Chiral Rabi model with a Kerr term: lowest level of a sector

A doublet (σz = ±1, σ₊ = σ₋† = |↑⟩⟨↓|) couples to untruncated oscillators a and b. In units of a's quantum,
H = a†a + 0.75b†b + 0.02a†²a² + (aσ₊ + a†σ₋) + (b†σ₊ + bσ₋).
Enclose the lowest energy E among the states that H connects to |0,0,↓⟩ (no quanta in a, none in b).

Bounds are rounded outwards (lower ones down, upper ones up). Gaps, misses and percentage errors come from the printed numbers.

aσ₊ annihilates |0,0,↓⟩, and b†σ₊ and a†σ₋ alternately generate |0,0,↓⟩, |0,1,↑⟩, |1,1,↓⟩, |1,2,↑⟩, |2,2,↓⟩, …. In this chain d(n) = ⟨n|H|n⟩ and β(n) = ⟨n−1|H|n⟩², counting sites from 0.
|j,j,↓⟩: d(2j) = j + 0.75j + 0.02j(j−1) = 0.02j² + 1.73j, β(2j) = j.
|j,j+1,↑⟩: d(2j+1) = j + 0.75(j+1) + 0.02j(j−1) = 0.02j² + 1.73j + 0.75, β(2j+1) = j+1.
Thus d = 0, 0.75, 1.75, 2.5, 3.54, 4.29, 5.37, 6.12, … and β = 0, 1, 1, 2, 2, 3, 3, 4, ….

For any weight q > 0, a link can lower the energy by at most qψ(n)² + (β/q)ψ(n−1)², by a completed square. So H ≥ diag R, with R(n) = d(n) − q(n) − β(n+1)/q(n+1) and q(0) = 0. The weights q(2j) = 1.6j and q(2j+1) = j+1 give
R(2j) = 0.02j² + 1.73j − 1.6j − 1 = 0.02j² + 0.13j − 1,
R(2j+1) = 0.02j² + 1.73j + 0.75 − (j+1) − 0.625 = 0.02j² + 0.73j − 0.875.
So R = −1, −0.875, −0.85, −0.125, −0.66, … and E ≥ R(0) = −1.

Now keep sites 0 to 6 exact. For the tail, q(2j) = 1.25j and q(2j+1) = 1.25(j+1) give
R(2j) = 0.02j² + 1.73j − 1.25j − 0.8 = 0.02j² + 0.48j − 0.8,
R(2j+1) = 0.02j² + 1.73j + 0.75 − 1.25(j+1) − 0.8 = 0.02j² + 0.48j − 1.3.
Beyond site 6, R(n) ≥ R(7) = 0.32 ≥ x = −0.891, so there the pivots of H − x, eliminated inwards by p(n) = d(n) − x − β(n+1)/p(n+1), are at least q(n). From q(7) = 5, rounding down:
p(6): 6.261 − 4/5 → 5.461
p(5): 5.181 − 3/5.461 → 4.631
p(4): 4.431 − 3/4.631 → 3.783
p(3): 3.391 − 2/3.783 → 2.862
p(2): 2.641 − 2/2.862 → 1.942
p(1): 1.641 − 1/1.942 → 1.126
p(0): 0.891 − 1/1.126 → 0.002
All are positive, so E ≥ −0.891. The state ψ = (50, −44, 23, −11, 4, −2) has Σψ² = 5106 and Σdψ² = 1452 + 925.75 + 302.5 + 56.64 + 17.16 = 2754.05, and the links subtract 2(2200√1 + 1012√1 + 253√2 + 44√2 + 8√3) ≥ 7291.7, so ⟨H⟩ ≤ (2754.05 − 7291.7)/5106 ≤ −0.888.

The coupling lowers the level by S = d(0) − E ≈ 0.890. Each row is a separate certificate, whose pivots keep more digits than the worked ones.
last site kept | lower (pivots) | upper (chain cut there) | gap/S | time
1 | −1.03 | −0.69 | 0.38 | 4 ms
2 | −0.901 | −0.834 | 0.075 | 3 ms
4 | −0.8901 | −0.8876 | 0.0028 | 4 ms
5 | −0.88967 | −0.88930 | 4.2e-4 | 3 ms
7 | −0.8895303 | −0.8895268 | 3.9e-6 | 4 ms
9 | −0.889529007 | −0.889528989 | 2.0e-8 | 4 ms

The bound −1 misses by 12% of S, of which 79% is ⟨R⟩ − R(0) and 21% the dropped squares. Uncertified, ⟨a†a⟩ ≈ 0.135, ⟨b†b⟩ ≈ 0.544 and ⟨σz⟩ ≈ −0.181.

Second-order perturbation theory about site 0 gives 0 − 1/0.75 ≈ −1.333, which is too low by 50% of S. Fourth order adds (1/0.75²)(1/0.75 − 1/1.75) ≈ 1.354, and the sum, 0.021, is too high by 102% of S.

With the couplings scaled by λ, new round weights, and the miss and S taken from each row's upper bound:
λ | bound from the least R | E | its miss/S
0.25 | −0.1000 | [−0.0788, −0.0787] | 27%
0.5 | −0.3125 | [−0.2797, −0.2796] | 12%
1.5 | −1.950 | [−1.708, −1.707] | 14%
2 | −3.200 | [−2.743, −2.742] | 17%
3 | −6.375 | [−5.542, −5.541] | 15%